Band bottom of a body-centred tetragonal array of quantum dots with space group I4₁/acd

A particle in the infinite continuum has H = −∇²/(4π²) + V. The cell is spanned by perpendicular vectors of lengths 1, 1 and 0.8, with the extra translation (1/2, 1/2, 1/2). With centres in fractional coordinates, V = −1.5 in balls of radius 0.14 centred at (1/8, 1/8, 1/8), (1/8, 3/8, 5/8), (1/8, 5/8, 7/8), (1/8, 7/8, 3/8), (3/8, 1/8, 7/8), (3/8, 3/8, 3/8), (3/8, 5/8, 1/8) and (3/8, 7/8, 5/8); and V = 0 elsewhere. Bound its least energy E₀.

Bounds are rounded outwards (lower ones down, upper ones up), and each term in a sum's upper bound is rounded up. Percentage widths come from the printed numbers.

The balls fill f = 16×(4π/3)×0.14³/0.8 ≈ 0.2298808 of the cell. So ⟨V⟩ ≈ −0.344821, its variance is σ² ≈ 0.3983, and −1.5 ≤ E₀ ≤ −0.3448. Wave vectors are listed in the reciprocal basis, so exp(2πi G·r) is periodic for integers G = (h, j, l) with h + j + l even, and |G|² = h² + j² + 1.5625l². The ground state is periodic, and every wave but the constant has kinetic energy t = |G|² ≥ 2. Temple's bound is ⟨V⟩ − σ²/(2 − 1.5 − ⟨V⟩) ≥ −0.817. Capping all those t at 2 lowers H to 2 + V minus 2 times the projector on the constant. So E is a lower bound if 2 + V − E is positive, with harmonic mean at least 2. At E = −0.6173 that mean is 1/(0.2298808/1.1173 + 0.7701192/2.6173) ≈ 2.00005.

The Fourier coefficients are V(G) = V f F S, where F = 3(sin x − x cos x)/x³ at x = 2π|G| × radius, and S is the mean of exp(−2πi G·r) over the centres. Let w sum |V(G)|² over a set of equivalent G, so that by Parseval the w total σ². Among the first shells, it vanishes for (1, 1, 0), (1, 0, 1), (2, 0, 0), (0, 0, 2), (2, 2, 0) and (3, 1, 0). Off the constant, H ≥ t − 1.5, so by the Schur complement any E below 0.5 with Σ w/(t − 1.5 − E) ≤ ⟨V⟩ − E is a lower bound. Try E = −0.4018, with F and w calculated from unrounded values:

G | count | t | x | F | S | w | w/(t − 1.0982) ≤
(2, 1, 1) | 16 | 6.5625 | 2.25 | 0.576 | −0.5 | 0.15786 | 0.02889
(1, 1, 2) | 8 | 8.25 | 2.53 | 0.491 | −0.5 | 0.05737 | 0.00803

The remaining 0.1831, or 46% of σ², has t ≥ 10.25 and adds at most 0.02001. The total, 0.05693, is under ⟨V⟩ − E ≥ 0.05697, so E₀ ≥ −0.4018, which beats −0.6173.

In real space, cut out a ball of radius 0.16 around each dot, with a free (Neumann) wall, which can only lower the energy. These don't overlap, and H ≥ 0 between them. At E = −1.0155 the radial solution sin(qr)/r has q ≈ 4.37348, no node, and u′/u ≈ −0.9157 at r = 0.14. The outer solution, with decay rate 6.3317 and no slope at the wall, has the lower value −0.9162 there. Joined, they make a positive u with Hu ≥ Eu, so E₀ ≥ −1.0155, which is no better than −0.4018.

Now keep all waves below t = Λ, and write [g] for a function's matrix in them. Schur's bound subtracts ([V²] − [V]²)/(Λ − 1.5 − E) from [V]. Capping the kinetic energy at Λ replaces [V] by [1/(Λ + V − E)]⁻¹ − Λ + E, since a positive g is at least [1/g]⁻¹. Either way, E is a lower bound if t plus that matrix has no eigenvalue below E.

waves | Λ | Ritz (upper) | Schur | capped | width/(⟨V⟩ − E₀) | time
1 | 2 | −0.34 | −0.69 | −0.62 | 709% | 2 ms
17 | 6.25 | −0.344 | −0.422 | −0.418 | 187% | 3 ms
47 | 10 | −0.377 | −0.402 | −0.400 | 58% | 5 ms
167 | 22.25 | −0.3831 | −0.3889 | −0.3888 | 14% | 29 ms
369 | 38.6 | −0.3833 | −0.3865 | −0.3864 | 7.9% | 0.1 s
995 | 72 | −0.38431 | −0.38530 | −0.38529 | 2.5% | 2.0 s

So −0.38529 ≤ E₀ ≤ −0.38431. The table's percentages take ⟨V⟩ − E₀ as 0.039489. From 167 waves on, the width falls about as Λ^−1.5. The Ritz state has kinetic energy 0.042, and 28% of its weight in the balls, which fill 23%.

Second-order perturbation theory has Σw/t ≈ 0.02405 + 0.00695, plus at most 0.01787. Its energy, in [−0.3937, −0.3758], isn't placed on either side of E₀ by these bounds.

At other strengths:

V scaled by | ⟨V⟩ | capped, one wave | E₀ from 369 waves
−1 | 0.3448 | 0.2095 | [0.3092, 0.3118]
0.25 | −0.0862 | −0.1000 | [−0.08866, −0.08848]
1 | −0.3448 | −0.6173 | [−0.3864, −0.3833]
4 | −1.3793 | −4.5998 | [−2.174, −2.115]